Bound states of a network with ten attractive vertices and four leads

The wires are AB, AF, BC, CD, CE, DG, EF, GH, HI, HJ, IK, IL, LM of length 1. Half-infinite leads start at D, G and M (two of them). A continuous ψ has the energy ∫ψ′² + Σαψ(vertex)², with α = −3/2 at A, D, I and J; α = −1 at C, E, F, H and L; α = −1/2 at B; α = 0 at G, K and M. Count the levels λ = −κ² below the continuum, and bound them.

Bounds on λ and κ are rounded outwards (lower ones down, upper ones up), and for the supersolution κ coth κℓ is rounded down and κ/sinh κℓ up. Percentages and factors come from the printed bounds, and are rounded up.

For given vertex values, named after the vertices, the least energy is approached with ψ linear on the wires and nearly constant on the leads:

A²/2 + 3B²/2 + 2C² + D²/2 + E² + F² + 2G² + 2H² + 3I²/2 − J²/2 + K² + L² + M² − 2AB − 2AF − 2BC − 2CD − 2CE − 2DG − 2EF − 2GH − 2HI − 2HJ − 2IK − 2IL − 2LM
= −(1/2)(J + 2H)² + (K − I)² + (M − L)² + (1/2)(A − 2B − 2F)² − (1/2)(B + 2C + 4F)² + (1/2)(D − 2C − 2G)² + (E − C − F)² + 6(F + C/2)² − (1/2)(C + 4G)² + 8(G − H/8)² + (31/8)(H − 8I/31)² + (15/62)(I − 62L/15)² − (62/15)L².

With four negative squares, there are exactly four negative levels.

Cutting every wire at its midpoint lowers all levels, and forcing ψ = 0 at a vertex's neighbours raises the lowest. Either way, each attractive vertex is left at the centre of a star, whose κ solves one equation.

vertex | cut star | pinned star
A | κ[2 tanh(κ/2)] = 3/2, κ ≤ 1.307 | unbound: Σ1/ℓ = 2 ≥ 3/2
B | κ[2 tanh(κ/2)] = 1/2, κ ≤ 0.723 | unbound: Σ1/ℓ = 2 ≥ 1/2
C, H | κ[3 tanh(κ/2)] = 1, κ ≤ 0.84 | unbound: Σ1/ℓ = 3 ≥ 1
D | κ[1 + 2 tanh(κ/2)] = 3/2, κ ≤ 0.838 | unbound: Σ1/ℓ = 2 ≥ 3/2
E, F, L | κ[2 tanh(κ/2)] = 1, κ ≤ 1.044 | unbound: Σ1/ℓ = 2 ≥ 1
I | κ[3 tanh(κ/2)] = 3/2, κ ≤ 1.044 | unbound: Σ1/ℓ = 3 ≥ 3/2
J | κ[tanh(κ/2)] = 3/2, κ ≤ 1.981 | κ[coth(κ)] = 3/2, κ ≥ 1.28

So −3.93 ≤ λ₁ ≤ −1.63.

For given vertex values, the least energy plus κ²∫ψ² is a quadratic form. Its matrix Q has the diagonal α + κ×(leads) + Σκ coth κℓ and the off-diagonals −κ/sinh κℓ. At κ = 1.48, (κ coth κℓ, κ/sinh κℓ) is (1.641, 0.711) for ℓ = 1. Rounded down and applied to (1, 1, 1, 2, 1, 1, 4, 22, 6, 111, 3, 3, 1), Q gives

A: 1.782×1 − 0.711×(1 + 1) = 0.36
B: 2.782×1 − 0.711×(1 + 1) = 1.36
C: 3.923×1 − 0.711×(1 + 2 + 1) = 1.079
D: 3.262×2 − 0.711×(1 + 4) = 2.969
E: 2.282×1 − 0.711×(1 + 1) = 0.86
F: 2.282×1 − 0.711×(1 + 1) = 0.86
G: 4.762×4 − 0.711×(2 + 22) = 1.984
H: 3.923×22 − 0.711×(4 + 6 + 111) = 0.275
I: 3.423×6 − 0.711×(22 + 3 + 3) = 0.63
J: 0.141×111 − 0.711×22 = 0.009
K: 1.641×3 − 0.711×6 = 0.657
L: 2.282×3 − 0.711×(6 + 1) = 1.869
M: 4.601×1 − 0.711×3 = 2.468

Such a positive vector with no negative row (a supersolution) makes Q positive semidefinite, so λ₁ ≥ −2.1904. In general Q has one negative pivot for each level below −κ². Take the pivots from A to M.

At κ = 1.477 they are 1.78, 2.49, 3.72, 3.12, 2.14, 1.71, 4.59, 3.81, 3.29, 0.0011, 0.751, 0.338, 3.10, and at 1.476 the negative one is K's −4.5, so −2.1816 ≤ λ₁ ≤ −2.1785.
At κ = 1.022 they are 1.15, 1.53, 2.51, 1.89, 1.33, 0.0077, 0.564, 1.71, 2.06, −0.675, 1.02, 1.26, 2.80, and at 1.021 the negative ones are G's −12 and J's −0.43, so −1.0445 ≤ λ₂ ≤ −1.0424.
At κ = 0.651 they are 0.775, 0.652, 1.08, 0.619, −0.583, 22.0, 2.12, 2.00, 1.48, −0.925, 0.630, 0.359, 0.016, and at 0.65 the negative ones are E's −0.62, J's −0.93 and M's −0.0096, so −0.4239 ≤ λ₃ ≤ −0.4225.
At κ = 0.366 they are 0.589, −0.037, 28.1, 0.921, 1.05, 2.14, 0.192, −2.84, 1.97, −0.177, 0.717, 0.612, 0.212, and at 0.365 the negative ones are B's −0.039, H's −3.2, J's −0.20 and M's −0.22, so −0.13396 ≤ λ₄ ≤ −0.13322.

Against those upper bounds, κ² of the deepest cut stars overstates the binding energies by at most 81%, 64%, a factor of 2.6 and a factor of 8.2, and the supersolution, with κ set just above the numerical ground state's, overstates the first by at most 0.55%.

With R the inverse of the zero-energy form's matrix, changing one α by −1/Rᵥᵥ makes that form singular, and a level passes through zero.

vertex | α | Rᵥᵥ | the count becomes
A | −3/2 | 2/31 | 5 for α < −17
B | −1/2 | 2/3 | 5 for α < −2
C | −1 | 2/31 | 5 for α < −33/2
D | −3/2 | −42/31 | 3 for α ≥ −16/21 ≈ −0.762
E | −1 | 110/93 | 5 for α < −203/110 ≈ −1.85
F | −1 | 17/93 | 5 for α < −110/17 ≈ −6.47
G | 0 | 4/31 | 5 for α < −31/4
H | −1 | 8/31 | 5 for α < −39/8 ≈ −4.88
I | −3/2 | 0 | 4 for every α
J | −3/2 | −30/31 | 3 for α ≥ −7/15 ≈ −0.467
K | 0 | 1 | 5 for α < −1
L | −1 | −15/62 | 3 for α ≥ 47/15 ≈ 3.13
M | 0 | 47/62 | 5 for α < −62/47 ≈ −1.32